Barta and Temple with polynomials for a quadratic-plus-quartic potential in a box

(a) A particle in the interval |x| < 1, with ψ = 0 on the boundary, has H = −d²/dx² + V with V = −8x² − 4x⁴ (ħ²/2m = 1). E₀ is its lowest energy. Enclose E₀.
(b) As in (a), with V = −8x² − 8x⁴.

Bounds are rounded outwards (lower ones down, upper ones up), the second level without V is rounded down, and energy variances are rounded up. Gaps and percentages come from the rounded numbers as printed.

(a) The ground state has no node, so work among even states. By symmetry all formulas are written for x > 0.

If ψ > 0 inside, Barta's inequality gives E₀ ≥ inf U, where U = Hψ/ψ.

For ψ = (1 − x²)(1 + x²/2) = 1 − x²/2 − x⁴/2, Hψ = 1 − 2x² + 6x⁶ + 2x⁸, and
  (1 − x)(1 + x)(2 + x²)(U − 2/3) = 2/3 − 10x²/3 + 2x⁴/3 + 12x⁶ + 4x⁸ = (x² − 1/4)²(77/12 + 14x² + 4x⁴) + (x² − 1/2)² + 1/64 ≥ 0
so E₀ ≥ 2/3 > 0.666.

For ψ = (1 − x²)(1 + x²/2 − x⁴/4) = 1 − x²/2 − 3x⁴/4 + x⁶/4, Hψ = 1 + x² − 15x⁴/2 + 8x⁶ + x⁸ − x¹⁰, and
  (1 − x)(1 + x)(4 + 2x² − x⁴)(U − 1) = 6x² − 27x⁴ + 31x⁶ + 4x⁸ − 4x¹⁰ = (243/8)x²(x² − 4/9)² + 4x⁸(1 − x²) + 5x⁶/8 ≥ 0
so E₀ ≥ 1.

Without V the second level of this sector is 9π²/4 > 22. As
  V + 12 = 12 − 8x² − 4x⁴ = (1 − x²)(12 + 4x²) ≥ 0
H's second level is E₁ ≥ 22 − 12 = 10 = ρ. If E₁ ≥ ρ, then (H − E₀)(H − ρ) ≥ 0, so a state of mean energy η < ρ and variance σ² gives Temple's bounds η − σ²/(ρ − η) ≤ E₀ ≤ η.

For ψ = 1 − x², (H − 1)ψ = 1 − 7x² + 4x⁴ + 4x⁶. Averaging over the normalized measure, ⟨xⁿ⟩ = 1/(n + 1). Then
  ‖ψ‖² = ⟨1 − 2x² + x⁴⟩ = 1 − 2/3 + 1/5 = 8/15
  (ψ, (H − 1)ψ) = ⟨1 − 8x² + 11x⁴ − 4x⁸⟩ = 1 − 8/3 + 11/5 − 4/9 = 4/45
  ‖(H − 1)ψ‖² = ⟨1 − 14x² + 57x⁴ − 48x⁶ − 40x⁸ + 32x¹⁰ + 16x¹²⟩ = 1 − 14/3 + 57/5 − 48/7 − 40/9 + 32/11 + 16/13 = 25748/45045
so η = 1 + (4/45)/(8/15) = 7/6 and σ² = (25748/45045)/(8/15) − (1/6)² < 1.05. Thus E₀ ≥ 7/6 − 1.05/(10 − 7/6) = 833/795 > 1.047.

So 1.047 ≤ E₀ ≤ 1.167, a gap of 4.6% of the kinetic energy (2.62). Numerically (uncertified) E₀ ≈ 1.1246. On the same scale the lower bounds 0.666, 1.000 and 1.047 miss it by 18%, 4.8% and 3.0%, and the upper by 1.6%.

(b) For ψ = (1 − x²)(1 + 2x²/3) = 1 − x²/3 − 2x⁴/3, Hψ = 2/3 − 16x⁴/3 + 8x⁶ + 16x⁸/3, and
  (1 − x)(1 + x)(3 + 2x²)(U − 48/95) = 46/95 + 48x²/95 − 1424x⁴/95 + 24x⁶ + 16x⁸ = (x² − 1/3)²(632/171 + 104x²/3 + 16x⁴) + (2264/855)(x² − 1/6)² ≥ 0
so E₀ ≥ 48/95 > 0.50.

For ψ = (1 − x²)(1 + 2x²/3 − x⁴/6) = 1 − x²/3 − 5x⁴/6 + x⁶/6, Hψ = 2/3 + 2x² − 31x⁴/3 + 28x⁶/3 + 16x⁸/3 − 4x¹⁰/3, and
  (1 − x)(1 + x)(6 + 4x² − x⁴)(U − 2/3) = 40x²/3 − 176x⁴/3 + 166x⁶/3 + 32x⁸ − 8x¹⁰ = x²(x² − 1/2)²[x²(24 − 8x²) + 52/3] + 64x²(x² − 3/8)² + 2x⁴/3 ≥ 0
so E₀ ≥ 2/3 > 0.66.

As
  V + 16 = 16 − 8x² − 8x⁴ = (1 − x²)(16 + 8x²) ≥ 0
H's second level is E₁ ≥ 22 − 16 = 6 = ρ.

For ψ = 1 − x², (H − 1)ψ = 1 − 7x² + 8x⁶. Averaging over the normalized measure, ⟨xⁿ⟩ = 1/(n + 1). Then
  ‖ψ‖² = ⟨1 − 2x² + x⁴⟩ = 1 − 2/3 + 1/5 = 8/15
  (ψ, (H − 1)ψ) = ⟨1 − 8x² + 7x⁴ + 8x⁶ − 8x⁸⟩ = 1 − 8/3 + 7/5 + 8/7 − 8/9 = −4/315
  ‖(H − 1)ψ‖² = ⟨1 − 14x² + 49x⁴ + 16x⁶ − 112x⁸ + 64x¹²⟩ = 1 − 14/3 + 49/5 + 16/7 − 112/9 + 64/13 = 3676/4095
so η = 1 + (−4/315)/(8/15) = 41/42 and σ² = (3676/4095)/(8/15) − (1/42)² < 1.69. Thus E₀ ≥ 41/42 − 1.69/(6 − 41/42) > 0.63.

So 0.66 ≤ E₀ ≤ 0.98, a gap of 12% of the kinetic energy (2.70). Numerically (uncertified) E₀ ≈ 0.895. On the same scale the lower bounds 0.50, 0.66 and 0.63 miss it by 15%, 8.7% and 9.8%, and the upper by 3.1%.